The Lipkin–Meshkov–Glick model with 20 fermions: bounds from sums of squares

20 fermions occupy two 20-fold levels a distance 10 apart, in the multiplet of largest quasi-spin. They have the pair-scattering term −(S₊² + S₋²)/2, an exchange term 0.5 (S_x² + S_y²) and a one-body mixing −S_x. On the 21 states of S = 10, with [S_x, S_y] = iS_z,
H = −0.5 S_x² + 1.5 S_y² − S_x + 10 S_z.
Bound the lowest eigenvalue E.

Bounds are rounded outwards (lower ones down, upper ones up). Gaps and percentages come from the printed numbers, unless stated otherwise.

A coherent state along the unit vector n has ⟨S_x²⟩ = 95 n_x² + 5, so ⟨H⟩ = −47.5 n_x² + 142.5 n_y² − 10 n_x + 100 n_z + 5. At n = (0.5, 0, −√0.75), E ≤ −98.47. At the unrounded minimum the curvatures of ⟨H⟩/S are 4.353 and 40.02, so harmonic fluctuations would lower its −98.478 by (√40.02 − √4.353)²/4, to −102.972 (uncertified). With m the projection on the unrounded best n, the states m = 9 and 8 lie 22.2 and 43.0 above m = 10, and |⟨10|H|8⟩| ≈ 12.9. Mixing m ≥ 8 gives E ≤ −102.074, m ≥ 6 gives E ≤ −102.976, m ≥ 2 gives E ≤ −103.459 and m ≥ −6 gives E ≤ −103.557.

Berezin–Lieb. H is an integral over coherent-state projectors, which resolve the identity, of a function found by S_x → 11 n_x and S_x² → 11·11.5 n_x² − 5.5. So E is at least that function's minimum on the sphere. The function is −63.25 n_x² + 189.75 n_y² − 11 n_x + 110 n_z − 5.5. Adding 72.105 (n² − 1) and completing squares, E ≥ −5.5 − 72.105 − 5.5²/8.855 − 55²/72.105 ≥ −122.98.

Real squares. Adding 0.58 times the Casimir S_x² + S_y² + S_z² = 110 gives H + 63.8 = 0.08 S_x² + 2.08 S_y² + 0.58 S_z² − S_x + 10 S_z. Completing each square, E ≥ −63.8 − 0.5²/0.08 − 5²/0.58 ≥ −110.03. Equality would need the sharp values S_x = 6.25, S_y = 0 and S_z ≈ −8.62, against ΔS_x ΔS_y ≥ |⟨S_z⟩|/2 ≈ 4.31.

Complex squares are positive too, and bring in the commutators:
A = 0.05 S_x − 0.22 iS_y − 0.12, A†A = 0.0025 S_x² + 0.0484 S_y² − 0.012 S_x + 0.011 S_z + 0.0144,
B = 0.55 S_z − 0.76 iS_y + 4.89, B†B = 0.5776 S_y² + 0.3025 S_z² − 0.418 S_x + 5.379 S_z + 23.9121.
With 0.55 times the Casimir,
H + 60.5 = 0.05 S_x² + 2.05 S_y² + 0.55 S_z² − S_x + 10 S_z = A†A/0.05 + B†B/0.55 + r S_y² − 0.12²/0.05 − 4.89²/0.55,
where r = 2.05 − 0.22²/0.05 − 0.76²/0.55 ≈ 0.032 > 0. So E ≥ −60.5 − 0.12²/0.05 − 4.89²/0.55 ≥ −104.27.

Diagonalization gives E ≤ −103.55780, which is about 5.08 below the best coherent state's −98.478. Gaps are shares of that 5.08. The ground state's unrounded moments give ⟨A†A/0.05⟩ ≈ 0.26, ⟨B†B/0.55⟩ ≈ 0.40 and ⟨r S_y²⟩ ≈ 0.046. The harmonic estimate is too high by 12%. The best sums of squares of polynomials of degree d in the spin give these bounds, beside the (uncertified) moments of their dual solutions. Each row has its own certificate, which isn't printed, so d = 1 can beat the rounded squares above.
d | operators | E ≥ | gap | ⟨S_x²⟩ | ⟨S_y²⟩ | ⟨S_z²⟩ | ⟨S_x⟩ | ⟨S_z⟩ | time
1 | 4 | −104.22787 | 13% | 27.59 | 0.96 | 81.44 | 2.63 | −8.92 | 20 ms
2 | 9 | −103.55820 | 0.0079% | 27.39 | 1.46 | 81.16 | 3.58 | −8.85 | 50 ms
exact | – | −103.55781 | – | 27.38 | 1.46 | 81.16 | 3.58 | −8.85 | –

For other spins, with the linear terms multiplied by S/10, the energy, that scale and each method's gap are below. The row S = 10 uses the figures above, and the others unrounded ones.
S | E ≤ | scale | Berezin–Lieb | real squares | d = 1 | d = 2
5/2 | −6.31 | 1.19 | 493% | 137% | 55% | 0.16%
5 | −25.77 | 2.55 | 405% | 125% | 32% | 0.034%
10 | −103.55 | 5.08 | 382% | 127% | 13% | 0.0079%
20 | −415.00 | 9.81 | 387% | 137% | 3.8% | ≤0.01%
40 | −1662.55 | 19.0 | 396% | 144% | 1.4% | ≤0.01%